Order of two Bloch levels at H in a body-centred cubic lattice with space group Ia3̄

A particle in the infinite continuum has H = −∇² + V, with

V = 4 C₁ + 1.5 C₂
C₁ = sin 2x cos y sin z + cyclic
C₂ = sin 4x cos y sin z + cyclic

Lengths are in units of a/2π and energies of (2πħ/a)²/2m, for a cube of side a. Reciprocal vectors G = (h, j, l) have integer entries with h + j + l even, and |G|² = h² + j² + l².

At Bloch vector k = (1, 0, 0), sector A is even under (x, y, z) → (x + π, −y, z) and (x, y + π, −z), and odd under (−x, y, z + π). Sector B is even under (x + π, −y, z), and odd under (−x, y, z + π) and (−x + π, y, −z). Bound their lowest levels, E_A and E_B, and Δ = E_B − E_A. “+ cyclic” adds the two images, under x → y → z → x, of all the terms before it in its sum.

Bounds are rounded outwards (lower ones down, upper ones up), and each term in a sum's upper bound is rounded up. Percentages, and bounds on Δ for this V, come from the printed numbers.

Term by term V ≥ −(4×3 + 1.5×3) = −16.5, and subdividing the cell proves V ≥ v = −4.8.

Sector A has symmetrized waves of kinetic energy 1, 3, 5, …, of which ten are needed.

function | kinetic energy t | mean square
f₁ = cos z | 1 | 1/2
f₂ = cos x sin y sin z | 3 | 1/8
f₃ = sin x sin 2y | 5 | 1/4
f₄ = sin 2x cos y sin 2z | 9 | 1/8
f₅ = sin x sin 2y cos 2z | 9 | 1/8
f₆ = cos x sin y sin 3z | 11 | 1/8
f₇ = sin x sin 4y | 17 | 1/4
f₈ = sin 4x cos y sin 2z | 21 | 1/8
f₉ = sin x sin 4y cos 2z | 21 | 1/8
f₁₀ = cos x sin y sin 5z | 27 | 1/8

C₁f₁ = (1/2) f₂ + (1/2) f₃ + (1/2) f₄ + (1/2) f₅ + (1/2) f₆
C₂f₁ = (1/2) f₆ + (1/2) f₇ + (1/2) f₈ + (1/2) f₉ + (1/2) f₁₀
Vf₁ = 2 f₂ + 2 f₃ + 2 f₄ + 2 f₅ + 2.75 f₆ + 0.75 f₇ + 0.75 f₈ + 0.75 f₉ + 0.75 f₁₀

So f₁ has energy θ = 1, and squared couplings (after normalization) w₂ = 2²/4 = 1, w₃ = 2²/2 = 2, w₄ = 2²/4 = 1, w₅ = 2²/4 = 1, w₆ = 2.75²/4 = 1.890625, w₇ = 0.75²/2 = 0.28125, w₈ = 0.75²/4 = 0.140625, w₉ = 0.75²/4 = 0.140625 and w₁₀ = 0.75²/4 = 0.140625. W = V − v is nonnegative with mean 4.8 in f₁, so Cauchy–Schwarz gives W ≥ |Wf₁⟩⟨Wf₁|/⟨f₁, Wf₁⟩ (Aronszajn). This rank-one term lifts the lowest level of −∇² + v from −3.8 to at least E, for any E between that and the next level, −1.8, at which Σ w/(t + v − E) ≤ 4.8²/(E + 3.8) − 4.8. At E = −1.97 the left side is 1/0.17 + 2/2.17 + 2/6.17 + 1.890625/8.17 + 0.28125/14.17 + 0.28125/18.17 + 0.140625/24.17 ≤ 5.883 + 0.922 + 0.325 + 0.232 + 0.020 + 0.016 + 0.006 = 7.404 and the right is at least 7.79, so E_A ≥ −1.97. V averages 0 in f₂, so f₁ + u f₂ has energy (1 + u + 0.75 u²)/(1 + 0.25 u²), and u = −0.83 gives E_A ≤ 0.59.

Sector B starts at t = 1, 3, 5, …, of which ten are needed.

function | t | mean square
g₁ = sin z | 1 | 1/2
g₂ = cos x sin y cos z | 3 | 1/8
g₃ = sin 2x cos y | 5 | 1/4
g₄ = sin 2x cos y cos 2z | 9 | 1/8
g₅ = sin x sin 2y sin 2z | 9 | 1/8
g₆ = cos x sin y cos 3z | 11 | 1/8
g₇ = sin 4x cos y | 17 | 1/4
g₈ = sin 4x cos y cos 2z | 21 | 1/8
g₉ = sin x sin 4y sin 2z | 21 | 1/8
g₁₀ = cos x sin y cos 5z | 27 | 1/8

C₁g₁ = (1/2) g₂ + (1/2) g₃ − (1/2) g₄ + (1/2) g₅ − (1/2) g₆
C₂g₁ = (1/2) g₆ + (1/2) g₇ − (1/2) g₈ + (1/2) g₉ − (1/2) g₁₀
Vg₁ = 2 g₂ + 2 g₃ − 2 g₄ + 2 g₅ − 1.25 g₆ + 0.75 g₇ − 0.75 g₈ + 0.75 g₉ − 0.75 g₁₀

Here θ = 1, and w₂ = 2²/4 = 1, w₃ = 2²/2 = 2, w₄ = 2²/4 = 1, w₅ = 2²/4 = 1, w₆ = 1.25²/4 = 0.390625, w₇ = 0.75²/2 = 0.28125, w₈ = 0.75²/4 = 0.140625, w₉ = 0.75²/4 = 0.140625 and w₁₀ = 0.75²/4 = 0.140625. Now W has mean 4.8, and E = −1.96 lies between −3.8 and −1.8. The sum is 1/0.16 + 2/2.16 + 2/6.16 + 0.390625/8.16 + 0.28125/14.16 + 0.28125/18.16 + 0.140625/24.16 ≤ 6.250 + 0.926 + 0.325 + 0.048 + 0.020 + 0.016 + 0.006 = 7.591, against 4.8²/1.84 − 4.8 ≥ 7.721, so E_B ≥ −1.96. V averages 0 in g₂, so g₁ + u g₂ has energy (1 + u + 0.75 u²)/(1 + 0.25 u²), and u = −0.83 gives E_B ≤ 0.59.

So far −2.55 ≤ Δ ≤ 2.56, which leaves the order open. Now let P project on a sector's n functions of least kinetic energy, listed above or not. Ritz's upper bound ignores the rest. Schur's lower bound keeps the couplings to them, but lowers V to −4.8 among them. Aronszajn's lowers W = V + 4.8 ≥ 0 to WP(PWP)⁻¹PW, and also bounds the second level, which Temple's inequality needs.

sector | n | Ritz (upper) | Schur | Aronszajn | Temple | (upper − best lower)/splitting | time
A | 1 | 1.00 | −2.32 | −1.97 | no bound | 4589% | 4 ms
A | 5 | 0.33 | −0.36 | −0.26 | −2.49 | 912% | 4 ms
A | 12 | 0.013 | −0.076 | −0.069 | −0.613 | 127% | 5 ms
A | 30 | −0.039 | −0.054 | −0.053 | −0.206 | 22% | 9 ms
A | 74 | −0.05052 | −0.05096 | −0.05095 | −0.06001 | 0.66% | 23 ms
A | 165 | −0.0509099 | −0.0509134 | −0.0509134 | −0.0510382 | 0.0054% | 79 ms
A | 242 | −0.05091294 | −0.05091315 | −0.05091318 | −0.05092287 | 0.00032% | 0.2 s
B | 1 | 1.00 | −2.29 | −1.96 | no bound | 4573% | 4 ms
B | 5 | 0.32 | −0.25 | −0.17 | −2.39 | 757% | 5 ms
B | 12 | 0.10 | −0.02 | −0.01 | −0.71 | 170% | 6 ms
B | 30 | 0.025 | 0.011 | 0.012 | −0.143 | 20% | 10 ms
B | 74 | 0.01411 | 0.01377 | 0.01378 | 0.00648 | 0.51% | 49 ms
B | 165 | 0.0138138 | 0.0138109 | 0.0138109 | 0.0136973 | 0.0045% | 89 ms
B | 242 | 0.01381133 | 0.01381111 | 0.01381107 | 0.01380020 | 0.00034% | 0.2 s

Hence 0.06472405 ≤ Δ ≤ 0.06472448, and A is lower. Among all the levels at this k (uncertified), E_A is shared by bands 1 to 3 and E_B is shared by bands 4 to 6.

First-order perturbation theory gives Δ = 0, missing the splitting. Second order gives 1 − 1/2 − 2/4 − 2/8 − 1.890625/10 − 0.28125/16 − 0.28125/20 − 0.140625/26 ≈ −0.476 for A, which is provably too low, by about 657% of |Δ|. For B it gives 1 − 1/2 − 2/4 − 2/8 − 0.390625/10 − 0.28125/16 − 0.28125/20 − 0.140625/26 ≈ −0.326, which is provably too low, by about 525% of |Δ|.

By Hellmann–Feynman, ⟨C⟩ is a level's slope in that term's amplitude. Every term has mean 0 in f₁ and g₁. The means in the converged states are uncertified, and the last column is proved.

term | mean in state A | in state B | Δ without the term
C₁ | −0.40 | −0.40 | [0.000001, 0.000002]
C₂ | −0.09 | −0.05 | [−0.000001, 0.000001]